The three lowest ¹P° levels of C⁴⁺, with the nucleus screened at κ = 0.02

Two electrons move in continuous space around a fixed nucleus of charge 6. In atomic units,
H = p₁²/2 + p₂²/2 − 6exp(−0.02r₁)/r₁ − 6exp(−0.02r₂)/r₂ + 1/r₁₂.
The ¹P° sector has L = 1, odd parity and symmetry in the positions of 1 and 2. Its continuum starts at E∞, the screened 1s energy of C⁵⁺. Enclose its lowest levels E₁ ≤ E₂ ≤ E₃, relative to the binding energies Bₖ = E∞ − Eₖ, taking the bound on E₄ from a homotopy.

Bounds and the final ranges are rounded outwards (lower ends down, upper ends up), but Ritz values along the path to the nearest. Gaps, shortfalls and margins come from the printed numbers, unless stated otherwise.

The start. Dropping 1/r₁₂ leaves H(0), two electrons in −6exp(−0.02r)/r. Counting nodes in interval arithmetic gives −17.88029934 ≤ E∞ ≤ −17.88029933. Every other orbital lies above −4.4, and twice that exceeds E∞, so below E∞ one electron stays in 1s. Screening raises a level by between 0 and 0.12:
orbital | Coulomb | screened ≥ | Coulomb + 0.12
2p | −4.5000 | −4.3811 | −4.3800
3p | −2.0000 | −1.8825 | −1.8800
4p | −1.1250 | −1.0096 | −1.0050
5p | −0.7200 | −0.6070 | −0.6000
6p | −0.5000 | −0.3901 | −0.3800
7p | −0.3673 | −0.2608 | −0.2473
8p | −0.2813 | −0.1785 | −0.1613
9p | −0.2222 | −0.1235 | −0.1022
Adding E∞, the lowest ¹P° levels of H(0) are at least −22.2614 (1s2p), −19.7628 (1s3p), −18.8899 (1s4p), −18.4873 (1s5p), −18.2704 (1s6p), −18.1411 (1s7p), −18.0588 (1s8p) and −18.0038 (1s9p).

The homotopy. H(t) = H(0) + t/r₁₂ increases with t, so a lower bound on a level holds for all later t. Each step picks a t at which level j is still under the known bound ρ on level j + 1, and bounds level j by Temple's inequality, Eⱼ ≥ ⟨H⟩ − σ²/(ρ − ⟨H⟩), for a function of 156 terms with variance σ². It starts from H(0)'s level 7, and rounds each bound down:
t | known | ⟨H(t)⟩ | σ² | new
0.705 | E₇ ≥ −18.0588 | −18.06094 | 5.19e-6 | E₆ ≥ −18.0634
1 | E₆ ≥ −18.0634 | −18.11843 | 1.26e-5 | E₅ ≥ −18.1187
1 | E₅ ≥ −18.1187 | −18.25306 | 0.00188 | E₄ ≥ −18.2671
So the index falls from 7 to 4, and that level's Ritz value at t = 1 is −18.2670.

The lowest Ritz values along the path, in the homotopy's space of 156 terms:
t | E₁ | E₂ | E₃ | E₄ | E₅
0 | −22.2613 | −19.7628 | −18.8898 | −18.4873 | −18.2703
0.25 | −21.8813 | −19.5966 | −18.7970 | −18.4283 | −18.2296
0.5 | −21.5205 | −19.4381 | −18.7084 | −18.3719 | −18.1907
0.75 | −21.1785 | −19.2872 | −18.6239 | −18.3181 | −18.1536
1 | −20.8548 | −19.1438 | −18.5435 | −18.2670 | −18.1184

Temple and Lehmann. Take the bound on E₄ as ρ = −18.2671. No level lies between E₃ and ρ, so (H − E₃)(H + 18.2671) ≥ 0. Any ψ with ⟨H⟩ < −18.2671 and variance σ² then gives E₃ ≥ ⟨H⟩ − σ²/(−18.2671 − ⟨H⟩). Temple's bound uses the third Rayleigh–Ritz function, and Lehmann's the function that maximizes the right-hand side, among
ψ = [w₂P(Ω) + w₁P(Ω − 2)] exp(−6r₁ − 0.96r₂) + w₂P(Ω − 2) exp(−9r₁ − 9r₂) + (1 ↔ 2),
where wⱼ = xⱼ + iyⱼ, and each P(n) is any polynomial of degree n in r₁, r₂, r₁₂ (absent for n < 0). The table gives the Ritz upper bound, that function's variance, the two lower bounds, and the gap from Lehmann to Ritz.
Ω | terms | Ritz | σ² | Temple | Lehmann | gap/B₃ | seconds
1 | 4 | −1.10 | 113 | – | – | – | 0.03
2 | 12 | −18.476 | 0.0917 | −18.92 | −18.60 | 0.19 | 0.1
3 | 28 | −18.529 | 0.105 | −18.93 | −18.556 | 0.041 | 0.2
4 | 55 | −18.5421 | 0.0296 | −18.65 | −18.5473 | 0.0078 | 0.4
5 | 96 | −18.54345 | 0.00474 | −18.561 | −18.54409 | 9.7e-4 | 1
6 | 154 | −18.543538 | 8.47e-4 | −18.5467 | −18.54377 | 3.5e-4 | 4
Up to Ω = 1 the Ritz value exceeds −18.2671, so no lower bound is given. Interval arithmetic certifies −18.54377 ≤ E₃ ≤ −18.543538, and the upper bound gives the scale B₃ ≈ 0.6632.

A certificate of 10 terms:
ψ = (1 − 2.3r₂ + 1.4r₂² − 0.23r₂³) w₂ exp(−6r₁ − 0.96r₂) + (−0.0075 + 0.0033r₁₂) w₁ exp(−6r₁ − 0.96r₂) + (−0.14 − 3.9r₂ − 2.8r₁ + 1.2r₁₂) w₂ exp(−9r₁ − 9r₂) + (1 ↔ 2)
has ⟨H⟩ ≈ −18.3794 and σ² ≈ 0.0199. Subtracting 0.0199/0.1123 gives E₃ ≥ −18.557, which is 0.020 B₃ short of the upper bound. Refitting without each term in turn, with unrounded coefficients, multiplies the shortfall by 1.2, 1.4, 1.9, 3.0, 1.0, 1.0, 1.0, 1.1, 1.2, 1.0.

Uncertified moments of three trial functions for E₃, where a cusp is the mean logarithmic slope of ψ at contact:
function | Ritz, Ω = 2 | Lehmann, Ω = 2 | Ritz, Ω = 6
⟨r₁⟩ = ⟨r₂⟩ | 3.200 | 3.184 | 2.442
⟨r₁₂⟩ | 6.155 | 6.124 | 4.641
⟨1/r₁₂⟩ | 0.2022 | 0.1859 | 0.3130
cusp in r₁ (Kato's value: −6) | −6.001 | −6.000 | −6.000

Level 2. The lower bound on E₃, rounded down, now serves as ρ = −18.544, with
ψ = [w₂P(Ω) + w₁P(Ω − 2)] exp(−6r₁ − 2.2r₂) + w₂P(Ω − 2) exp(−9r₁ − 9r₂) + (1 ↔ 2).
Ω | terms | Ritz | σ² | Temple | Lehmann | gap/B₂ | seconds
1 | 4 | −18.83 | 1.63 | −24.6 | −21.0 | 1.7 | 0.04
2 | 12 | −19.12 | 0.2935 | −19.63 | −19.30 | 0.14 | 0.2
3 | 28 | −19.142 | 0.0512 | −19.228 | −19.165 | 0.018 | 0.3
4 | 55 | −19.1437 | 0.00423 | −19.1508 | −19.1465 | 0.0022 | 0.6
5 | 96 | −19.143779 | 4.59e-4 | −19.14455 | −19.14410 | 2.5e-4 | 2
6 | 154 | −19.1437827 | 3.40e-5 | −19.143840 | −19.143811 | 2.2e-5 | 4
At Ω = 2, by the unrounded values, Lehmann gives up about 0.0069 in ⟨H⟩ to cut σ² from 0.2935 to 0.101. So −19.143811 ≤ E₂ ≤ −19.1437827, and the upper bound gives the scale B₂ ≈ 1.263.

A certificate of 9 terms:
ψ = (1 − 0.57r₂ + 0.26r₁₂ − 0.085r₁r₂ + 0.085r₁r₁₂ − 0.17r₁₂² − 0.2r₂³ − 0.14r₂²r₁₂ + 0.11r₂r₁₂²) w₂ exp(−6r₁ − 2.2r₂) + (1 ↔ 2)
has ⟨H⟩ ≈ −19.1405 and σ² ≈ 0.0360. Subtracting 0.0360/0.5965 gives E₂ ≥ −19.201, which is 0.045 B₂ short of the upper bound. Refitted without each term in turn, the shortfall grows by factors of 11, 3.3, 3.0, 1.2, 1.2, 2.4, 2.4, 1.2, 1.4.

Where the slack in E₂ is. By quadrature, each range of the larger distance holds these shares of the Ritz function's probability and variance:
max(r₁, r₂) | probability at Ω = 5 | σ² at Ω = 2 | σ² at Ω = 5
below 0.08 | < 0.1% | 5.2% | 9.8%
0.08 to 0.5 | 3.0% | 69.1% | 52.6%
0.5 to 3 | 68.0% | 22.2% | 32.0%
3 to 6 | 28.9% | 3.5% | 5.2%
above 6 | 0.1% | < 0.1% | 0.4%

Level 1. The lower bound on E₂, rounded down, now serves as ρ = −19.15, with
ψ = [w₂P(Ω) + w₁P(Ω − 2)] exp(−6r₁ − 4.2r₂) + w₂P(Ω − 2) exp(−9r₁ − 9r₂) + (1 ↔ 2).
Ω | terms | Ritz | σ² | Temple | Lehmann | gap/B₁ | seconds
0 | 1 | −19.343 | 18.1 | −114 | −114 | 32 | 0.03
1 | 4 | −20.623 | 3.39 | −23.0 | −21.62 | 0.34 | 0.04
2 | 12 | −20.828 | 0.906 | −21.37 | −20.891 | 0.021 | 0.2
3 | 28 | −20.8526 | 0.126 | −20.927 | −20.8578 | 0.0017 | 0.4
4 | 55 | −20.85469 | 0.01125 | −20.8613 | −20.85509 | 1.3e-4 | 0.7
5 | 96 | −20.854828 | 8.18e-4 | −20.85531 | −20.854863 | 1.2e-5 | 2
6 | 154 | −20.8548356 | 4.92e-5 | −20.854865 | −20.8548389 | 1.1e-6 | 4
At Ω = 2, by the unrounded values, Lehmann gives up about 0.033 in ⟨H⟩ to cut σ² from 0.906 to 0.156. So −20.8548389 ≤ E₁ ≤ −20.8548356, and the upper bound gives the scale B₁ ≈ 2.975.

A certificate of 8 terms:
ψ = (r₂ + 0.069r₁₂ − 0.27r₁r₂ + 0.23r₁r₁₂ + 0.52r₂³) w₂ exp(−6r₁ − 4.2r₂) + (0.21 − 0.22r₂) w₁ exp(−6r₁ − 4.2r₂) + (0.1) w₂ exp(−9r₁ − 9r₂) + (1 ↔ 2)
has ⟨H⟩ ≈ −20.8319 and σ² ≈ 0.134. Subtracting 0.134/1.6819 gives E₁ ≥ −20.912, which is 0.019 B₁ short of the upper bound. Refitted without each term in turn, the shortfall grows by factors of 22, 1.5, 2.0, 1.7, 5.5, 8.3, 3.2, 1.8.

What mattered for E₁. With the space at Ω = 5 restricted in one way at a time, the unrounded bounds lie this far from the unrounded Ritz value at Ω = 6, in units of B₁:
restriction | terms | Ritz above | Lehmann below
full space | 96 | 2.4e-6 | 9.1e-6
without exp(−9r₁ − 9r₂) | 76 | 1.1e-5 | 4.6e-5
no r₁₂ in P | 41 | 0.0020 | 0.046
even powers of r₁₂ in P | 60 | 2.5e-4 | 0.028
P linear in r₁₂ | 68 | 5.8e-5 | 0.0047
P quadratic in r₁₂ | 84 | 4.5e-6 | 3.2e-4
only the factor w₂ | 76 | 5.0e-6 | 1.3e-5

What the starting level buys:
start at t = 0 | steps in t | E₄ ≥ | margin over E₃'s upper bound, in B₃
E₄ ≥ −18.4873 | none | −18.4873 | 0.085
E₅ ≥ −18.2704 | 0.96 | −18.2797 | 0.40
E₆ ≥ −18.1411 | 0.815, 1 | −18.2672 | 0.42
E₇ ≥ −18.0588 | 0.705, 1, 1 | −18.2671 | 0.42
E₈ ≥ −18.0038 | 0.615, 1, 1, 1 | −18.2671 | 0.42

What follows. One unit of energy is about 27.211 eV, and the approximate values come from the lower ends. The last 2 columns show how far each lower bound falls short of the best upper one, divided by that level's scale.
k | Bₖ | ≈ Bₖ in eV | H(0) | Lehmann
1 | 2.9745362 to 2.9745396 | 80.9 | 0.47 | 1.1e-6
2 | 1.2634833 to 1.2635117 | 34.4 | 0.49 | 2.2e-5
3 | 0.663238 to 0.663471 | 18.0 | 0.52 | 3.5e-4
The fourth ¹P° level is bound by at most 0.39.